Anticommuting sets for the Majorana–Hubbard model on a Möbius ladder of four rungs

The γᵢ are Hermitian, with γᵢγⱼ + γⱼγᵢ = 2δᵢⱼ, and act on 16 states, of both fermion parities. A string is a Hermitian product such as iγ₁γ₂, and squares to 1. Enclose the lowest eigenvalue E₀ of
  (a) H = iγ₁γ₂ + iγ₁γ₅ + 2iγ₁γ₈ + 2iγ₂γ₃ + 2iγ₂γ₆ + iγ₃γ₄ + 2iγ₃γ₇ + 2iγ₄γ₅ + iγ₄γ₈ + 2iγ₅γ₆ − 2iγ₆γ₇ + 2iγ₇γ₈ − 2γ₁γ₂γ₅γ₆ − γ₁γ₄γ₅γ₈ − γ₂γ₃γ₆γ₇ − 2γ₃γ₄γ₇γ₈
  (b) H = −iγ₁γ₂ − iγ₁γ₅ − iγ₁γ₈ − iγ₂γ₃ − iγ₂γ₆ − iγ₃γ₄ − iγ₃γ₇ − iγ₄γ₅ − iγ₄γ₈ − iγ₅γ₆ − iγ₆γ₇ − iγ₇γ₈ − γ₁γ₂γ₅γ₆ − γ₁γ₄γ₅γ₈ − γ₂γ₃γ₆γ₇ − γ₃γ₄γ₇γ₈

Bounds are rounded outwards (lower ones down, upper ones up). Percentages come from the rounded numbers as printed.

(a) Giving each term its own lowest eigenvalue, E₀ ≥ −26. These terms anticommute:
  iγ₁γ₂ with iγ₁γ₅, iγ₁γ₈, iγ₂γ₃, iγ₂γ₆, γ₁γ₄γ₅γ₈, γ₂γ₃γ₆γ₇
  iγ₁γ₅ with iγ₁γ₈, iγ₄γ₅, iγ₅γ₆
  iγ₁γ₈ with iγ₄γ₈, iγ₇γ₈, γ₁γ₂γ₅γ₆, γ₃γ₄γ₇γ₈
  iγ₂γ₃ with iγ₂γ₆, iγ₃γ₄, iγ₃γ₇, γ₁γ₂γ₅γ₆, γ₃γ₄γ₇γ₈
  iγ₂γ₆ with iγ₅γ₆, iγ₆γ₇
  iγ₃γ₄ with iγ₃γ₇, iγ₄γ₅, iγ₄γ₈, γ₁γ₄γ₅γ₈, γ₂γ₃γ₆γ₇
  iγ₃γ₇ with iγ₆γ₇, iγ₇γ₈
  iγ₄γ₅ with iγ₄γ₈, iγ₅γ₆, γ₁γ₂γ₅γ₆, γ₃γ₄γ₇γ₈
  iγ₄γ₈ with iγ₇γ₈
  iγ₅γ₆ with iγ₆γ₇, γ₁γ₄γ₅γ₈, γ₂γ₃γ₆γ₇
  iγ₆γ₇ with iγ₇γ₈, γ₁γ₂γ₅γ₆, γ₃γ₄γ₇γ₈
  iγ₇γ₈ with γ₁γ₄γ₅γ₈, γ₂γ₃γ₆γ₇
A sum Σ aP of mutually anticommuting strings squares to Σ a², so it is at least −√(Σ a²). Splitting the terms into such groups,
  iγ₁γ₂ + 2iγ₂γ₃ + 2iγ₂γ₆ ≥ −√(1 + 4 + 4) = −3
  iγ₃γ₄ − γ₂γ₃γ₆γ₇ ≥ −√(1 + 1) = −√2
  iγ₁γ₅ + 2iγ₄γ₅ + 2iγ₅γ₆ ≥ −√(1 + 4 + 4) = −3
  2iγ₃γ₇ − 2iγ₆γ₇ + 2iγ₇γ₈ ≥ −√(4 + 4 + 4) = −2√3
  2iγ₁γ₈ − 2γ₃γ₄γ₇γ₈ ≥ −√(4 + 4) = −2√2
  −2γ₁γ₂γ₅γ₆ + iγ₄γ₈ − γ₁γ₄γ₅γ₈ ≥ −4 (term by term)
and E₀ ≥ −10 − 3√2 − 2√3 ≥ −17.7068.

Putting a = ⟨P⟩ gives Σ⟨P⟩² ≤ 1 on any such set. These inequalities can be added with weights, even where the sets overlap. The weighted sets
  3 × {iγ₁γ₂, iγ₂γ₃, iγ₂γ₆}
  4 × {iγ₁γ₅, iγ₄γ₅, iγ₅γ₆}
  1 × {iγ₂γ₃, γ₁γ₂γ₅γ₆}
  5 × {iγ₄γ₅, γ₁γ₂γ₅γ₆}
  5 × {iγ₂γ₃, iγ₃γ₄, iγ₃γ₇}
  5 × {iγ₂γ₆, iγ₅γ₆, iγ₆γ₇}
  2 × {iγ₁γ₂, γ₂γ₃γ₆γ₇}
  1 × {iγ₅γ₆, γ₂γ₃γ₆γ₇}
  3 × {iγ₃γ₇, iγ₆γ₇, iγ₇γ₈}
  4 × {iγ₁γ₈, iγ₄γ₈, iγ₇γ₈}
  3 × {iγ₇γ₈, γ₁γ₄γ₅γ₈}
  1 × {iγ₆γ₇, γ₃γ₄γ₇γ₈}
  5 × {iγ₁γ₈, γ₃γ₄γ₇γ₈}
add up to 5⟨iγ₁γ₂⟩² + 4⟨iγ₁γ₅⟩² + 9⟨iγ₁γ₈⟩² + 9⟨iγ₂γ₃⟩² + 8⟨iγ₂γ₆⟩² + 5⟨iγ₃γ₄⟩² + 8⟨iγ₃γ₇⟩² + 9⟨iγ₄γ₅⟩² + 4⟨iγ₄γ₈⟩² + 10⟨iγ₅γ₆⟩² + 9⟨iγ₆γ₇⟩² + 10⟨iγ₇γ₈⟩² + 6⟨γ₁γ₂γ₅γ₆⟩² + 3⟨γ₁γ₄γ₅γ₈⟩² + 3⟨γ₂γ₃γ₆γ₇⟩² + 6⟨γ₃γ₄γ₇γ₈⟩² ≤ 42. By Cauchy–Schwarz, with each squared coupling divided by its coefficient in that sum,
  ⟨H⟩² ≤ 42·(1/5 + 1/4 + 4/9 + 4/9 + 4/8 + 1/5 + 4/8 + 4/9 + 1/4 + 4/10 + 4/9 + 4/10 + 4/6 + 1/3 + 1/3 + 4/6) = 4081/15,
so E₀ ≥ −16.4945.

For an upper bound, start from the state with iγ₁γ₅ = iγ₂γ₆ = iγ₃γ₇ = iγ₄γ₈ = −1. With c = cos θ and s = sin θ, U = exp(iθG/2) has U†PU = cP + i·sPG if P anticommutes with G. Apply U for
  G = iγ₂γ₇, c₁ = 15/17, s₁ = 8/17
Only products of the fixed strings have nonzero means in the starting state, so ⟨iγ₁γ₂⟩ = ⟨iγ₁γ₈⟩ = ⟨iγ₃γ₄⟩ = ⟨iγ₄γ₅⟩ = ⟨iγ₅γ₆⟩ = ⟨iγ₇γ₈⟩ = 0, ⟨iγ₁γ₅⟩ = ⟨iγ₄γ₈⟩ = −1, ⟨iγ₂γ₃⟩ = −s₁ = −8/17, ⟨iγ₂γ₆⟩ = ⟨iγ₃γ₇⟩ = −c₁ = −15/17, ⟨iγ₆γ₇⟩ = s₁ = 8/17, ⟨γ₁γ₂γ₅γ₆⟩ = ⟨γ₃γ₄γ₇γ₈⟩ = c₁ = 15/17, ⟨γ₁γ₄γ₅γ₈⟩ = ⟨γ₂γ₃γ₆γ₇⟩ = 1. This gives ⟨H⟩ = −1 + 2·(−8/17) + 2·(−15/17) + 2·(−15/17) − 1 − 2·(8/17) − 2·(15/17) − 1 − 1 − 2·(15/17) = −220/17 ≤ −12.9411.

Hence −16.4945 ≤ E₀ ≤ −12.9411, a gap of 27% of the trial energy's depth below the spectrum's mean (at 0). Numerically (uncertified) E₀ ≈ −13.1936, so the lower bound has 93% of the slack. In the numerical ground state the sets have Σ⟨P⟩² ≈ 1.00, 0.99, 0.99, 0.77, 1.00, 0.98, 0.94, 0.95, 0.98, 0.99, 0.95, 0.96, 0.77. Equality in the bound would need, among other things, ⟨iγ₁γ₈⟩ ≈ −0.57, ⟨iγ₄γ₅⟩ ≈ −0.57 and ⟨iγ₁γ₂⟩ ≈ −0.51, where that state has −0.01, −0.01 and 0.16.

(b) Term by term, E₀ ≥ −16. Grouping the terms,
  −iγ₁γ₂ − iγ₂γ₃ − iγ₂γ₆ ≥ −√(1 + 1 + 1) = −√3
  −iγ₃γ₄ − iγ₄γ₅ − iγ₄γ₈ ≥ −√(1 + 1 + 1) = −√3
  −iγ₅γ₆ − γ₂γ₃γ₆γ₇ ≥ −√(1 + 1) = −√2
  −γ₁γ₂γ₅γ₆ − iγ₁γ₈ ≥ −√(1 + 1) = −√2
  −iγ₃γ₇ − iγ₆γ₇ − iγ₇γ₈ ≥ −√(1 + 1 + 1) = −√3
  −iγ₁γ₅ − γ₁γ₄γ₅γ₈ − γ₃γ₄γ₇γ₈ ≥ −3 (term by term)
and E₀ ≥ −3 − 2√2 − 3√3 ≥ −11.0246.

The weighted sets
  3 × {iγ₁γ₂, iγ₂γ₃, iγ₂γ₆}
  5 × {iγ₁γ₅, iγ₄γ₅, iγ₅γ₆}
  2 × {iγ₄γ₅, γ₁γ₂γ₅γ₆}
  4 × {iγ₂γ₃, iγ₃γ₄, iγ₃γ₇}
  2 × {iγ₂γ₆, iγ₅γ₆, iγ₆γ₇}
  2 × {iγ₆γ₇, γ₁γ₂γ₅γ₆}
  4 × {iγ₁γ₂, γ₂γ₃γ₆γ₇}
  3 × {iγ₃γ₄, γ₁γ₄γ₅γ₈}
  1 × {iγ₃γ₇, iγ₆γ₇, iγ₇γ₈}
  5 × {iγ₁γ₈, iγ₄γ₈, iγ₇γ₈}
  1 × {iγ₇γ₈, γ₁γ₄γ₅γ₈}
  2 × {iγ₆γ₇, γ₃γ₄γ₇γ₈}
  2 × {iγ₁γ₈, γ₃γ₄γ₇γ₈}
add up to 7⟨iγ₁γ₂⟩² + 5⟨iγ₁γ₅⟩² + 7⟨iγ₁γ₈⟩² + 7⟨iγ₂γ₃⟩² + 5⟨iγ₂γ₆⟩² + 7⟨iγ₃γ₄⟩² + 5⟨iγ₃γ₇⟩² + 7⟨iγ₄γ₅⟩² + 5⟨iγ₄γ₈⟩² + 7⟨iγ₅γ₆⟩² + 7⟨iγ₆γ₇⟩² + 7⟨iγ₇γ₈⟩² + 4⟨γ₁γ₂γ₅γ₆⟩² + 4⟨γ₁γ₄γ₅γ₈⟩² + 4⟨γ₂γ₃γ₆γ₇⟩² + 4⟨γ₃γ₄γ₇γ₈⟩² ≤ 36. By Cauchy–Schwarz,
  ⟨H⟩² ≤ 36·(1/7 + 1/5 + 1/7 + 1/7 + 1/5 + 1/7 + 1/5 + 1/7 + 1/5 + 1/7 + 1/7 + 1/7 + 1/4 + 1/4 + 1/4 + 1/4) = 3708/35,
so E₀ ≥ −10.2929.

For an upper bound, take the state with iγ₁γ₅ = iγ₂γ₆ = iγ₃γ₇ = iγ₄γ₈ = 1. Only products of the fixed strings have nonzero means, so ⟨iγ₁γ₂⟩ = ⟨iγ₁γ₈⟩ = ⟨iγ₂γ₃⟩ = ⟨iγ₃γ₄⟩ = ⟨iγ₄γ₅⟩ = ⟨iγ₅γ₆⟩ = ⟨iγ₆γ₇⟩ = ⟨iγ₇γ₈⟩ = 0, ⟨γ₁γ₂γ₅γ₆⟩ = ⟨γ₁γ₄γ₅γ₈⟩ = ⟨γ₂γ₃γ₆γ₇⟩ = ⟨γ₃γ₄γ₇γ₈⟩ = 1. This gives ⟨H⟩ = −1 − 1 − 1 − 1 − 1 − 1 − 1 − 1 = −8.

Hence −10.2929 ≤ E₀ ≤ −8, a gap of 29% of the trial energy's depth below the spectrum's mean (at 0). Numerically E₀ ≈ −8.0000, so the lower bound has all of the slack. In the ground state the sets have Σ⟨P⟩² ≈ 1.00, 1.00, 1.00, 1.00, 1.00, 1.00, 1.00, 1.00, 1.00, 1.00, 1.00, 1.00, 1.00. Equality in the bound would need, among other things, ⟨iγ₁γ₂⟩ ≈ 0.50, ⟨iγ₁γ₈⟩ ≈ 0.50 and ⟨iγ₂γ₃⟩ ≈ 0.50, where that state has 0.00, 0.00 and 0.00.